Glauber dynamics of the Ising model with mixed couplings on the breathing pyrochlore lattice

Every site of the breathing pyrochlore lattice (each site has 3 up-tetrahedron bonds and 3 down-tetrahedron bonds) has a spin + or −. A configuration's weight has a factor 3/2 per up-tetrahedron bond with equal spins and 5/6 per down-tetrahedron bond with equal spins. At rate 1 each site is redrawn given the rest. Bound the generator's least nonzero decay rate Δ, for all large periodic systems whose sides are multiples of 6 cells.

All bounds and ranges are rounded outwards (lower limits down, upper ones up). The percentage width comes from the printed bounds.

Dobrushin's bound. A one-site difference between two coupled copies heals at rate 1. It spreads to a neighbour no faster than its influence, the total variation by which it changes that neighbour's law. So Δ ≥ 1 − Σ influence. Throughout, outside neighbours are treated as independent, even if shared or adjacent, which only adds cases. A site's law, as one neighbour (the partner) changes, with one row for each value of its odds:
other neighbours | odds +:− without the partner | P(+) if the partner is +, − | influence (decimals rounded up)
up-tetrahedron bond (largest only):
up-tetrahedron ++, down-tetrahedron +++ | 125:96 | 125/189, 125/269 | 0.1967
up-tetrahedron ++, down-tetrahedron ++− | 15:8 | 45/61, 5/9 | 100/549
up-tetrahedron +−, down-tetrahedron +++ | 125:216 | 125/269, 125/449 | 0.1863
up-tetrahedron +−, down-tetrahedron ++− | 5:6 | 5/9, 5/14 | 25/126
up-tetrahedron +−, down-tetrahedron +−− | 6:5 | 9/14, 4/9 | 25/126
up-tetrahedron +−, down-tetrahedron −−− | 216:125 | 324/449, 144/269 | 0.1863
up-tetrahedron −−, down-tetrahedron +−− | 8:15 | 4/9, 16/61 | 100/549
up-tetrahedron −−, down-tetrahedron −−− | 96:125 | 144/269, 64/189 | 0.1967
down-tetrahedron bond (largest only):
up-tetrahedron +++, down-tetrahedron ++ | 75:32 | 125/189, 45/61 | 880/11529
up-tetrahedron ++−, down-tetrahedron ++ | 25:24 | 125/269, 5/9 | 220/2421
up-tetrahedron ++−, down-tetrahedron +− | 3:2 | 5/9, 9/14 | 11/126
up-tetrahedron ++−, down-tetrahedron −− | 54:25 | 9/14, 324/449 | 495/6286
up-tetrahedron +−−, down-tetrahedron ++ | 25:54 | 125/449, 5/14 | 495/6286
up-tetrahedron +−−, down-tetrahedron +− | 2:3 | 5/14, 4/9 | 11/126
up-tetrahedron +−−, down-tetrahedron −− | 24:25 | 4/9, 144/269 | 220/2421
up-tetrahedron −−−, down-tetrahedron −− | 32:75 | 16/61, 64/189 | 880/11529
With the largest influences rounded up, 1 − (3·25/126 + 3·0.0909) gives Δ ≥ 0.132.

Pairs. Minus the generator is a sum H of projectors hₓ = 1 − (conditional average over site x), which commute unless adjacent, so H² ≥ H + Σ{h,h′} over bonds. Also {h,h′} ≥ −c(h + h′), with c the two sites' maximal correlation given the rest. The largest distinct values:
bond | their odds without each other | joint weights | c²
up-tetrahedron | 5:6, 5:6 | [[25,20], [20,36]] | 500²/(45·56·45·56) = 625/15876
down-tetrahedron | 25:24, 25:24 | [[625,720], [720,576]] | 158400²/(1345·1296·1345·1296) = 0.00826
So the largest c on each bond equals the largest influence, and this gains nothing on Dobrushin.

The coefficient of h may depend on the other sites, which h leaves alone. An exact check shows {h,h′} + ah + a′h′ ≥ 0 with these a, listed by the site's odds without its partner, for partner +, −:
up-tetrahedron bond: 125:96 → 0.195, 0.2; 486:125 → 0.214, 0.116; 125:216 → 0.17, 0.22; 216:125 → 0.22, 0.17; 125:486 → 0.116, 0.214; 15:8 → 0.203, 0.173; 27:10 → 0.213, 0.143; 96:125 → 0.2, 0.195; 5:6 → 0.189, 0.211; 6:5 → 0.211, 0.189; 10:27 → 0.143, 0.213; 8:15 → 0.173, 0.203
down-tetrahedron bond: 75:32 → 0.077, 0.077; 243:50 → 0.051, 0.059; 27:8 → 0.066, 0.064; 54:25 → 0.076, 0.087; 50:243 → 0.059, 0.051; 32:75 → 0.077, 0.077; 25:24 → 0.092, 0.091; 25:54 → 0.087, 0.076; 3:2 → 0.088, 0.088; 24:25 → 0.091, 0.092; 8:27 → 0.064, 0.066; 2:3 → 0.088, 0.088
Over its bonds, a site's a add up, for example, to 3·0.203 + 0.077 + 2·0.066 = 0.818 amid up-tetrahedron +++, down-tetrahedron ++−; 0.2 + 2·0.17 + 3·0.092 = 0.816 amid up-tetrahedron ++−, down-tetrahedron +++; 0.173 + 2·0.189 + 0.091 + 2·0.088 = 0.818 amid up-tetrahedron ++−, down-tetrahedron ++−; 0.143 + 2·0.211 + 0.076 + 2·0.088 = 0.817 amid up-tetrahedron ++−, down-tetrahedron +−−; 2·0.211 + 0.143 + 0.076 + 2·0.088 = 0.817 amid up-tetrahedron +−−, down-tetrahedron ++−; 2·0.189 + 0.173 + 0.091 + 2·0.088 = 0.818 amid up-tetrahedron +−−, down-tetrahedron +−−; 2·0.17 + 0.2 + 3·0.092 = 0.816 amid up-tetrahedron +−−, down-tetrahedron −−−; 3·0.214 + 3·0.059 = 0.819 amid up-tetrahedron −−−, down-tetrahedron +++. The largest possible sum is 0.819, so Δ ≥ 0.181.

Clusters. A semidefinite program shares the products in H² among the bonds and the connected sets of k sites, so that each set's Σb{h,h′} + Σah is ≥ 0 for every boundary. Then Δ ≥ 1 − Σa, summed over the sets that contain a site.
k | shapes | boundary cases | Δ ≥ (each a constant) | Δ ≥ (each a depends on the neighbours) | unknowns in the latter | seconds
2 | 2 | 156 | 0.132 | 0.185 | 48 | 0.08
3 | 3 | 1692 | 0.290 | 0.333 | 185 | 3
Without the positive products of non-neighbours, k = 3 gives 0.333.

Upper bound. Δ ≤ ⟨H²⟩/⟨H⟩ for any test function. Take Σεₓuₓ, with u = 1, −1 on +, − and ε having phases in multiples of π/3 whose differences have mean cosine 1 on up-tetrahedron bonds and −1/3 on down-tetrahedron bonds (averaging over the pattern's symmetric images gives every such bond that mean). With dₓ = hₓuₓ, the ratio is 1 + 2Σ_bonds Re(ε*ε′)⟨dd′⟩/Σ_sites |ε|²⟨d²⟩. Each average lies between its extremes over all boundary conditions of a surrounding patch:
patch | ⟨d²⟩ | ⟨dd′⟩ up-tetrahedron | ⟨dd′⟩ down-tetrahedron | Δ ≤
10 sites (0.03 s) | 0.771 to 0.844 | −0.154 to −0.133 | 0.0558 to 0.0645 | 0.462
14 sites (0.05 s) | 0.784 to 0.84 | −0.152 to −0.136 | 0.0566 to 0.0644 | 0.447
20 sites (0.9 s) | 0.801 to 0.834 | −0.151 to −0.14 | 0.0579 to 0.0642 | 0.427
Per cell, the last is 1 + (−12·0.14 − 4·0.0579)/(4·0.834). So 0.333 ≤ Δ ≤ 0.427, a width of 22% of the upper bound.